A trapped particle with a non-parabolic dispersion

(a) A particle on the line has the energy K + 4x², with ħ = 1 and K = 2p⁴ + 2p³ − p, where p is its momentum. Enclose its lowest level, written 4E₀.
(b) As in (a), with K = 16p⁴ + 2p³ − p.
(c) As in (a), with K = 36p⁴ + 2p³ − p.

Bounds are rounded outwards (lower ones down, upper ones up). Gaps and percentages come from the rounded numbers as printed.

(a) In momentum space the trap acts as the kinetic energy and K as the potential. Renaming p as x and dividing by 4 gives H = −d²/dx² + V. Here V = x⁴/2 + x³/2 − x/4.

For real W(x), integrating ‖ψ′ + Wψ‖² by parts gives H = A†A + U, with A = d/dx + W and U = V + W′ − W². As A†A ≥ 0, E₀ ≥ inf U, and a number lies under U if the difference can be written with no negative term.

With W = ax, U = x⁴/2 + x³/2 − a²x² − x/4 + a, and inf U is largest near a = 0.612. For W = 2x/3,
  W′ = 2/3 and W² = 4x²/9
  U = x⁴/2 + x³/2 − 4x²/9 − x/4 + 2/3
  U − 23/50 = x⁴/2 + x³/2 − 4x²/9 − x/4 + 31/150 = (1/2)(x² + x/2 − 7/12)² + (1/72)(x + 3/2)² + 19/3600 ≥ 0
so E₀ ≥ 23/50 = 0.46.

Upper bound. The mean energy of any trial state is at least E₀. Take ψ = φ = e^(−(x + 1/6)²/2), so that ψ′/φ = −x − 1/6. Averaging over the normalized φ², x is Gaussian with mean −1/6 and variance 1/2, so ⟨x⟩ = −1/6, ⟨x²⟩ = 19/36, ⟨x³⟩ = −55/216 and ⟨x⁴⟩ = 1081/1296. Then
  kinetic = ⟨x² + x/3 + 1/36⟩ = 19/36 − 1/18 + 1/36 = 1/2
  potential = ⟨x⁴/2 + x³/2 − x/4⟩ = 1081/2592 − 55/432 + 1/24 = 859/2592
and E₀ ≤ 1/2 + 859/2592 = 2155/2592 < 0.832.

So 0.460 ≤ E₀ ≤ 0.832, a gap of 43% of the zero-point energy (0.861). Numerically (uncertified) E₀ ≈ 0.8019. On the same scale the lower bound misses it by 40%, and the upper by 3.5%.

(b) Here V = 4x⁴ + x³/2 − x/4.

With W = ax, U = 4x⁴ + x³/2 − a²x² − x/4 + a, and inf U is largest near a = 1.63. For W = 3x/2,
  W′ = 3/2 and W² = 9x²/4
  U = 4x⁴ + x³/2 − 9x²/4 − x/4 + 3/2
  U − 28/25 = 4x⁴ + x³/2 − 9x²/4 − x/4 + 19/50 = 4(x² + x/16 − 3/10)² + (1/8)(x − 2/5)² + 3x²/320 ≥ 0
so E₀ ≥ 28/25 = 1.12.

Upper bound. Take ψ = φ = e^(−5x²/4), so that ψ′/φ = −5x/2. Averaging over the normalized φ², x is Gaussian with mean 0 and variance 1/5, so ⟨x⟩ = 0, ⟨x²⟩ = 1/5, ⟨x³⟩ = 0 and ⟨x⁴⟩ = 3/25. Then
  kinetic = ⟨25x²/4⟩ = 5/4
  potential = ⟨4x⁴ + x³/2 − x/4⟩ = 12/25
and E₀ ≤ 5/4 + 12/25 = 173/100 = 1.73.

So 1.12 ≤ E₀ ≤ 1.73, a gap of 35% of the zero-point energy (1.72). Numerically (uncertified) E₀ ≈ 1.682. On the same scale the lower bound misses it by 33%, and the upper by 2.8%.

(c) Here V = 9x⁴ + x³/2 − x/4.

With W = ax, U = 9x⁴ + x³/2 − a²x² − x/4 + a, and inf U is largest near a = 2.10. For W = 2x,
  W′ = 2 and W² = 4x²
  U = 9x⁴ + x³/2 − 4x² − x/4 + 2
  U − 7/5 = 9x⁴ + x³/2 − 4x² − x/4 + 3/5 = 9(x² + x/36 − 1/4)² + (5/48)(x − 3/5)² + 7x²/18 ≥ 0
so E₀ ≥ 7/5 = 1.4.

Upper bound. Take ψ = φ = e^(−3x²/2), so that ψ′/φ = −3x. Averaging over the normalized φ², x is Gaussian with mean 0 and variance 1/6, so ⟨x⟩ = 0, ⟨x²⟩ = 1/6, ⟨x³⟩ = 0 and ⟨x⁴⟩ = 1/12. Then
  kinetic = ⟨9x²⟩ = 3/2
  potential = ⟨9x⁴ + x³/2 − x/4⟩ = 3/4
and E₀ ≤ 3/2 + 3/4 = 9/4 = 2.25.

So 1.40 ≤ E₀ ≤ 2.25, a gap of 38% of the zero-point energy (2.24). Numerically (uncertified) E₀ ≈ 2.205. On the same scale the lower bound misses it by 36%, and the upper by 2.0%.